Bazley's projection for a perturbed oscillator on the half-line

(a) A particle on the half-line x > 0, with ψ(0) = 0, has H = −d²/dx² + V with V = V₀ + P, V₀ = x² and P = 4/(x²(x² + 1)) (ħ²/2m = 1). E₀ is its lowest energy. Bound E₀ from below using only matrix elements of 1/P.
(b) As in (a), with P = 4/(x²(x² + 2)).

Bounds are rounded outwards (lower ones down, upper ones up). Gaps and percentages come from the rounded numbers as printed.

(a) Writing ψ = xf(x) makes f a radial function in 3 dimensions, with ∇²f = f″ + 2f′/x and weight x².

With V₀ alone the levels are eₙ = 4n + 3, so E₀ ≥ 3. As P > 0, Cauchy–Schwarz gives P ≥ Σ|φᵢ⟩(M⁻¹)ᵢⱼ⟨φⱼ| over the first few eigenfunctions, with Mᵢⱼ = (φᵢ, φⱼ/P). This leaves all other levels unmoved. Here 1/P = x⁴/4 + x²/4. In units of ‖φ₀‖², integrals are averages over e^(−x²), with ⟨xⁿ⁺²⟩/⟨xⁿ⟩ = (n + 3)/2.

Start with φ₀ = e^(−x²/2):
  M₀₀ = ⟨x²/4 + x⁴/4⟩ = 3/8 + 15/16 = 21/16
The lowest level moves to 3 + 16/21 = 79/21, which is under e₁ = 7 and so bounds E₀.

Add φ₁ = (1 − 2x²/3)e^(−x²/2), of energy 7 and squared norm 2/3:
  M₀₁ = ⟨x²/4 + x⁴/12 − x⁶/6⟩ = 3/8 + 5/16 − 35/16 = −3/2
  M₁₁ = ⟨x²/4 − x⁴/12 − 2x⁶/9 + x⁸/9⟩ = 3/8 − 5/16 − 35/12 + 105/16 = 89/24
On this span the operator is diag(e) + M⁻¹diag(‖φ‖²) = [[4439/1005, 128/335], [192/335, 2457/335]]. Its characteristic equation 1005E² − 11810E + 32337 = 0 has no root below 4.34, which is under e₂ = 11 and so bounds E₀.

Upper bound. Take f = (x² + x⁴)φ with φ = e^(−x²), where the prefactor cancels the denominator of P. Averaging over the normalized φ², ⟨xⁿ⁺²⟩/⟨xⁿ⟩ = (n + 3)/4, so ⟨x²⟩ = 3/4, ⟨x⁴⟩ = 15/16, ⟨x⁶⟩ = 105/64, ⟨x⁸⟩ = 945/256 and ⟨x¹⁰⟩ = 10395/1024. Then
  norm = ⟨x⁸ + 2x⁶ + x⁴⟩ = 945/256 + 105/32 + 15/16 = 2025/256
  kinetic = ⟨4x¹⁰ − 8x⁸ − 4x⁶ + 8x⁴ + 4x²⟩ = 10395/256 − 945/32 − 105/16 + 15/2 + 3 = 3843/256
  potential = ⟨x¹⁰ + 2x⁸ + x⁶ + 4x⁴ + 4x²⟩ = 10395/1024 + 945/128 + 105/64 + 15/4 + 3 = 26547/1024
and E₀ ≤ (3843/256 + 26547/1024)/(2025/256) = 13973/2700 < 5.18.

So 4.34 ≤ E₀ ≤ 5.18, a gap of 44% of the shift that P causes (1.89). Numerically (uncertified) E₀ ≈ 4.893. On the same scale the lower bounds 3.00, 3.76 and 4.34 miss it by 100%, 60% and 29%, and the upper by 15%.

(b) With V₀ alone the levels are eₙ = 4n + 3, so E₀ ≥ 3. Here 1/P = x⁴/4 + x²/2.

Start with φ₀ = e^(−x²/2):
  M₀₀ = ⟨x²/2 + x⁴/4⟩ = 3/4 + 15/16 = 27/16
The lowest level moves to 3 + 16/27 = 97/27, which is under e₁ = 7 and so bounds E₀.

Add φ₁ = (1 − 2x²/3)e^(−x²/2), of energy 7 and squared norm 2/3:
  M₀₁ = ⟨x²/2 − x⁴/12 − x⁶/6⟩ = 3/4 − 5/16 − 35/16 = −7/4
  M₁₁ = ⟨x²/2 − 5x⁴/12 − x⁶/9 + x⁸/9⟩ = 3/4 − 25/16 − 35/24 + 105/16 = 103/24
On this span the operator is diag(e) + M⁻¹diag(‖φ‖²) = [[6463/1605, 448/1605], [224/535, 3889/535]]. Its characteristic equation 1605E² − 18130E + 46793 = 0 has no root below 3.99, which is under e₂ = 11 and so bounds E₀.

Upper bound. Take f = (2x² + x⁴)φ with φ = e^(−x²), where the prefactor cancels the denominator of P. Averaging over the normalized φ², ⟨xⁿ⁺²⟩/⟨xⁿ⟩ = (n + 3)/4, so ⟨x²⟩ = 3/4, ⟨x⁴⟩ = 15/16, ⟨x⁶⟩ = 105/64, ⟨x⁸⟩ = 945/256 and ⟨x¹⁰⟩ = 10395/1024. Then
  norm = ⟨x⁸ + 4x⁶ + 4x⁴⟩ = 945/256 + 105/16 + 15/4 = 3585/256
  kinetic = ⟨4x¹⁰ − 16x⁶ + 16x²⟩ = 10395/256 − 105/4 + 12 = 6747/256
  potential = ⟨x¹⁰ + 4x⁸ + 4x⁶ + 4x⁴ + 8x²⟩ = 10395/1024 + 945/64 + 105/16 + 15/4 + 6 = 42219/1024
and E₀ ≤ (6747/256 + 42219/1024)/(3585/256) = 23069/4780 < 4.83.

So 3.99 ≤ E₀ ≤ 4.83, a gap of 56% of the shift that P causes (1.50). Numerically (uncertified) E₀ ≈ 4.500. On the same scale the lower bounds 3.00, 3.59 and 3.99 miss it by 100%, 61% and 34%, and the upper by 22%.